Bose–Hubbard model on the checkerboard lattice at fixed chemical potential: moment bootstrap

Each site of the infinite checkerboard lattice (a square lattice with both diagonals in every second square) holds any number of bosons, n = b†b. A site has 4 square bonds and 2 diagonal bonds.
H = −Σ_square (b_i†b_j + h.c.) − Σ_diagonal (b_i†b_j + h.c.) + 2 Σ n_i(n_i − 1).
Bound e, the lowest energy per site over all particle numbers.

Bounds and proved ranges are rounded outwards (lower ends down, upper ends up). Gaps come from the rounded bounds.

For a first lower bound, dropping (b_i − b_j)†(b_i − b_j) ≥ 0 from every bond leaves 2n(n − 1) − 6n on each site. For n = 0, 1, 2, … this convex function starts 0, −6, −8, −6, 0, so e ≥ −8.

Trial states give the upper bounds −5.358 from a mean-field product with ⟨n⟩ = 1.71 and |⟨b⟩| = 1.27; −5.396 from a product of clusters of 4 sites.

The bootstrap works with the moments of a large periodic lattice's ground state, which stays a ground state when averaged over the space group, complex conjugation and the global phase. Let 1 be a neighbour of site 0 across a square bond and 2 be a neighbour across a diagonal bond, and average over the choices. Then
e = 2⟨b†²b²⟩ − 4⟨b₀†b₁⟩ − 2⟨b₀†b₂⟩.
Minimizing this under constraints that the ground state obeys gives a lower bound. For any operators O, the matrix ⟨O†O′⟩ is positive (positivity), and ⟨[H, O]⟩ = 0 (stationarity). As no O can lower the energy, the matrix G(O, O′) = ½⟨O†[H, O′] + O′†[H, O]⟩ is positive too (stability). For example,
G(b, b) = −4⟨b†²b²⟩ + 4⟨b₀†b₁⟩ + 2⟨b₀†b₂⟩
G(b†, b†) = 8⟨n⟩ + 4⟨b†²b²⟩ − 4⟨b₀†b₁⟩ − 2⟨b₀†b₂⟩
G(n, n) = 4⟨b₀†b₁⟩ + 2⟨b₀†b₂⟩
G(b², b²) = −4⟨b†²b²⟩ − 8⟨b†³b³⟩ + 8⟨b₀†²b₀b₁⟩ + 4⟨b₀†²b₀b₂⟩
G(b†b², b†b²) = −4⟨b†²b²⟩ − 12⟨b†³b³⟩ − 4⟨b†⁴b⁴⟩ + 8⟨b₀†²b₀b₁⟩ + 4⟨b₀†²b₀b₂⟩ + 4⟨b₀†³b₀²b₁⟩ + 2⟨b₀†³b₀²b₂⟩
G(b†², b†²) = 8 + 64⟨n⟩ + 52⟨b†²b²⟩ + 8⟨b†³b³⟩ − 16⟨b₀†b₁⟩ − 8⟨b₀†b₂⟩ − 8⟨b₀†²b₀b₁⟩ − 4⟨b₀†²b₀b₂⟩
G(b, b†b²) = −4⟨b†²b²⟩ − 4⟨b†³b³⟩ + 4⟨b₀†²b₀b₁⟩ + 2⟨b₀†²b₀b₂⟩

The first rung is positivity for the operators 1, b₀², b₀³, and b, b† and n on site 0 and its 6 neighbours. Later rungs add stationarity and stability, which grow with the moments in use, and these groups of operators with their adjoints (not counting any that the first rung has):
hops (12 operators): b_i†b_j, n_j on bonds at site 0
far (32 operators): b within two steps
cubics (62 operators): b_i, n_i b_i, n_i b_j, b_i†b_j² on the hops' bonds
pairs (25 operators): b_i², b_i b_j there
quartics (37 operators): b_i†²b_i², b_i†²b_i b_j, n_i n_j there
integers: ⟨O†(n₀ − m)(n₀ − m − 1)O′⟩ is positive, for m = 0…3 and O of degree 2 or less
Each dual certificate is checked in interval arithmetic. Its residual is controlled by a priori bounds ⟨b†ᵏbᵏ⟩ ≤ 2.5, 3.8, 7.3, 16, … for k = 1, 2, …, which follow from G(bᵏ, bᵏ) ≥ 0.

Each row keeps the earlier constraints. Where there was a choice, the first column shows the gap that each candidate would leave, and the best was taken. Gaps to −5.396 are relative to the size of the best trial state's hopping energy, which is 9.70.
gap if added | added | moments | largest matrix | e ≥ | gap | seconds (other candidates excluded)
– | first rung | 15 | 8 | −8.001 | 27% | 0.03
– | stationarity and stability | 28 | 8 | −8.001 | 27% | 0.03
hops 4.4%, far 27%, cubics 5.6%, pairs 27%, quartics 20%, integers 27% | hops | 165 | 20 | −5.826 | 4.4% | 0.1
far 4.4%, cubics 3.1%, pairs 3.4%, quartics 2.8%, integers 4.4% | quartics | 434 | 57 | −5.669 | 2.8% | 0.5
far 2.8%, cubics 2.5%, pairs 2.8%, integers 2.8% | cubics | 1124 | 57 | −5.643 | 2.5% | 4
far 1.8%, pairs 2.5%, integers 2.5% | far | 1562 | 57 | −5.567 | 1.8% | 9
pairs 1.8%, integers 1.8% | pairs | 1562 | 57 | −5.567 | 1.8% | 7
– | integers | 1562 | 57 | −5.566 | 1.8% | 11
The last rung has 159 stationarity equations. Its gap is 3.4% without stability, 3.1%* without quartics, 2.8% without cubics, 2.5% without far, 2.4% without hops and still 1.8% without any one of stationarity, pairs or integers. An asterisk means that the solver stalled short of the optimum, and the entry is the best that was certified with those constraints or some of them.

Some optimal moments of the first and last rungs follow. They are uncertified, and quantities at an optimum use their unrounded values. Extremizing a moment on the last rung, with the energy held below the best trial state's, proves a range for it. A dash marks a first-rung moment that isn't in e, or a range that wasn't calculated.
moment | first rung | last rung | proved range
⟨n⟩ | 2.00 | 1.74 | 1.66 to 1.80
⟨b†²b²⟩ | 2.00 | 2.19 | 1.99 to 2.34
⟨b₀†b₁⟩ | 2.00 | 1.66 | 1.56 to 1.71
⟨b₀†b₂⟩ | 2.000 | 1.656 | –
⟨n₀n₁⟩ | – | 2.927 | –
⟨b†³b³⟩ | – | 1.942 | –
At the last optimum, G(b, b†b²)² ≤ G(b, b) G(b†b², b†b²) reads 1.96² ≤ 1.19 × 7.42. The density is strictly between 1 and 2, which excludes a Mott insulator of integer filling. Maximizing e under the same constraints, with no trial state, gives e ≤ −0.585. In all, −5.566 ≤ e ≤ −5.396. Fitted to the last rung's moments, the operator A ≈ b₀ + 0.29n₀b₀ − 0.23 Σ_square b_j − 0.2 Σ_diagonal b_j + 0.0079n₀ Σ_square b_j + 0.013n₀ Σ_diagonal b_j − 0.025 Σ_square n_j b_j − 0.013 Σ_diagonal n_j b_j has ⟨A†A⟩ = 0.0012 before rounding, against 1.7 for its first term alone, so its square is a nearly tight constraint.

With stationarity, stability, hops, quartics and cubics added, at other chemical potentials:
coefficient of Σ n | e ≥ | trial state's e | ⟨n⟩
2 | −2.67 | −2.48 | 1.05 to 1.30
1 | −4.03 | −3.80 | 1.33 to 1.57
−1 | −7.53 | −7.27 | 1.87 to 2.09
−2 | −9.68 | −9.39 | 2.13 to 2.35